Ground-state phase diagram of the Ising model on the close-packed bilayer

The infinite close-packed bilayer consists of the integer points (x, y, z) with z = 0 or 1 and x − y ≡ z mod 3, with metric R² = x² + xy + y² + 2z². Each site has a spin σ = ±1, and H = Σ J σᵢσⱼ + Σ Y σᵢσⱼσₖσₗ, counting each pair once, with couplings labelled by symmetry class. Y acts on every image of the tetrahedron (0,0,0), (1,1,0), (1,0,1), (0,2,1) (3 per site).

class | R² | example | pairs per site
1 | 3 | (0,0,0) to (1,1,0), Δz = 0 | 3
1′ | 3 | (0,0,0) to (1,0,1), Δz = ±1 | 3/2
2 | 6 | (0,0,0) to (0,2,1) | 3/2

Bound the ground-state energy per site, E₀, for all real J₁, J₁′, J₂ and Y.

With spatial averages C = ⟨σᵢσⱼ⟩ and U = ⟨σᵢσⱼσₖσₗ⟩, the energy per site is E = 3J₁C₁ + (3/2)J₁′C₁′ + (3/2)J₂C₂ + 3YU. An inequality that holds in every state of a small cluster can be averaged over all the cluster's symmetry images. That makes it a linear constraint on these moments in any configuration, periodic or not. Below, a, b, c, … are the values on a cluster's sites, in order, and brackets give the classes of their pairs.

On the equilateral triangle a (0,0,0), b (1,1,0), c (−1,2,0) [all pairs in class 1], ⟨(a+b+c)²⟩ = 3 + 6C₁ ≥ 1, as the sum is odd, so L₁ = 1 + 3C₁ ≥ 0.
On the tetrahedron a (0,0,0), b (1,1,0), c (1,0,1), d (0,2,1), add these lines, whose means follow the arrows:
  −bc → −C₁′
  ad → C₂
  −abcd → −U
Over 2⁴ states the least sum is −1, so L₂ = 1 − C₁′ + C₂ − U ≥ 0.
On the sites of L₂, add:
  bc → C₁′
  −ad → −C₂
  −abcd → −U
Over 2⁴ states the least sum is −1, so L₃ = 1 + C₁′ − C₂ − U ≥ 0.
On the tetrahedron a (0,0,0), b (1,1,0), c (1,0,1), d (0,2,1) [ab, cd in class 1; ac, bc, bd in 1′; ad in 2; abcd in U], ⟨(1−a)(1+b)(1+c)(1−d) + (1+a)(1−b)(1−c)(1+d)⟩ = 2 − 4C₁ − 2C₁′ + 2C₂ + 2U, so L₄ = 1 − 2C₁ − C₁′ + C₂ + U ≥ 0.
On the sites of L₄, ⟨(1−a)(1+b)(1−c)(1+d) + (1+a)(1−b)(1+c)(1−d)⟩ = 2 − 4C₁ + 2C₁′ − 2C₂ + 2U, so L₅ = 1 − 2C₁ + C₁′ − C₂ + U ≥ 0.
On the sites of L₄, ⟨(1−a)(1−b)(1+c)(1+d) + (1+a)(1+b)(1−c)(1−d)⟩ = 2 + 4C₁ − 6C₁′ − 2C₂ + 2U, so L₆ = 1 + 2C₁ − 3C₁′ − C₂ + U ≥ 0.
On the sites of L₄, ⟨(1−a)(1−b)(1−c)(1−d) + (1+a)(1+b)(1+c)(1+d)⟩ = 2 + 4C₁ + 6C₁′ + 2C₂ + 2U, so L₇ = 1 + 2C₁ + 3C₁′ + C₂ + U ≥ 0.
On a (0,0,0), b (1,1,0), c (−1,2,0), d (1,0,1), e (0,2,1), add:
  ac → C₁
  −(abde + bcde) → −2U
Over 2⁵ states the least sum is −1, so L₈ = 1 + C₁ − 2U ≥ 0.
On the sites of L₈, add:
  2ac + ab + bc → 4C₁
  −(ad + ce) → −2C₁′
  −(ae + cd) → −2C₂
  −(abde + bcde) → −2U
Over 2⁵ states the least sum is −2, so L₉ = 1 + 2C₁ − C₁′ − C₂ − U ≥ 0.
On the sites of L₈, add:
  2ac + ab + bc → 4C₁
  ad + ce → 2C₁′
  ae + cd → 2C₂
  −(abde + bcde) → −2U
Over 2⁵ states the least sum is −2, so L₁₀ = 1 + 2C₁ + C₁′ + C₂ − U ≥ 0.
On the regular octahedron a (0,0,0), b (1,1,0), c (−1,2,0), d (1,0,1), e (−1,1,1), f (0,2,1), add:
  abde + abdf + acde + acef + bcdf + bcef → 6U
Over 2⁶ states the least sum is −2, so L₁₁ = 1 + 3U ≥ 0.

These enclose a polytope with 8 vertices. As E is linear, its least value at a vertex bounds E₀ from below.

vertex | k with Lₖ = 0 | C₁ | C₁′ | C₂ | U | E
I | 2, 3, 4, 5, 6, 8, 9 | 1 | 1 | 1 | 1 | (6J₁ + 3J₁′ + 3J₂ + 6Y)/2
II | 2, 3, 4, 5, 7, 8, 10 | 1 | −1 | −1 | 1 | (6J₁ − 3J₁′ − 3J₂ + 6Y)/2
III | 1, 2, 4, 6, 7, 10, 11 | −1/3 | 1/3 | −1 | −1/3 | (J₁′ − 2J₁ − 3J₂ − 2Y)/2
IV | 1, 3, 5, 6, 7, 9, 11 | −1/3 | −1/3 | 1 | −1/3 | (3J₂ − 2J₁ − J₁′ − 2Y)/2
V | 4, 5, 6, 11 | 1/3 | 1/3 | 1/3 | −1/3 | (2J₁ + J₁′ + J₂ − 2Y)/2
VI | 4, 5, 7, 11 | 1/3 | −1/3 | −1/3 | −1/3 | (2J₁ − J₁′ − J₂ − 2Y)/2
VII | 1, 2, 6, 8, 9, 10 | −1/3 | 1/3 | −1/3 | 1/3 | (J₁′ + 2Y − 2J₁ − J₂)/2
VIII | 1, 3, 7, 8, 9, 10 | −1/3 | −1/3 | 1/3 | 1/3 | (J₂ + 2Y − 2J₁ − J₁′)/2

Periodic structures realize these:
I: σ = +1 everywhere.
II: σ = −1 only where z ≡ 1 mod 2 (2-site cell).
III: σ = −1 only where x + y + z ≡ 0 mod 2 (4-site cell).
IV: σ = −1 only where x + y ≡ 0 mod 2 (4-site cell).
V: σ = +1 only where 3x + z ≡ 0 mod 9 (6-site cell).
VI: σ = +1 only where 3x + z ≡ 0, 3 mod 9 (6-site cell).
VII: σ = −1 only where y ≡ 0, 1 mod 4 (8-site cell).
VIII: σ = −1 only where y + 2z ≡ 0, 1 mod 4 (8-site cell).

As all 8 are realized, the bound is always exact. A realized vertex is a ground state wherever no adjacent vertex (in brackets) is lower, for example:
VI: 2J₁ + 4Y ≥ J₁′ + J₂ (II), J₁′ ≥ 2J₁ + J₂ (III), J₂ ≥ J₁ (IV), J₁′ + J₂ ≥ 0 (V).
VII: 4J₁ + J₁′ + 2J₂ + 2Y ≥ 0 (I), 4J₁ + 2Y ≥ 2J₁′ + J₂ (II), J₂ + 2Y ≤ 0 (III), 2J₂ ≥ J₁′ + 2Y (IV), J₂ ≥ J₁′ (VIII).
VIII: 4J₁ + 2J₁′ + J₂ + 2Y ≥ 0 (I), 4J₁ + 2Y ≥ J₁′ + 2J₂ (II), J₁′ ≥ 2J₂ + 2Y (III), J₂ ≥ 2Y (IV), J₁′ ≥ J₂ (VII).

The last table starts from the box in which each moment has its own range, and admits the Lₖ by cluster size. It counts the region's vertices and those that a structure realizes. The searches whose results were kept took 0.8 s.

inequalities | vertices | realized | relative volume
none | 16 | 2 | 27.0
up to 3 sites | 16 | 2 | 18.0
up to 4 sites | 7 | 4 | 1.39
up to 5 sites | 7 | 6 | 1.06
up to 6 sites | 8 | 8 | 1.00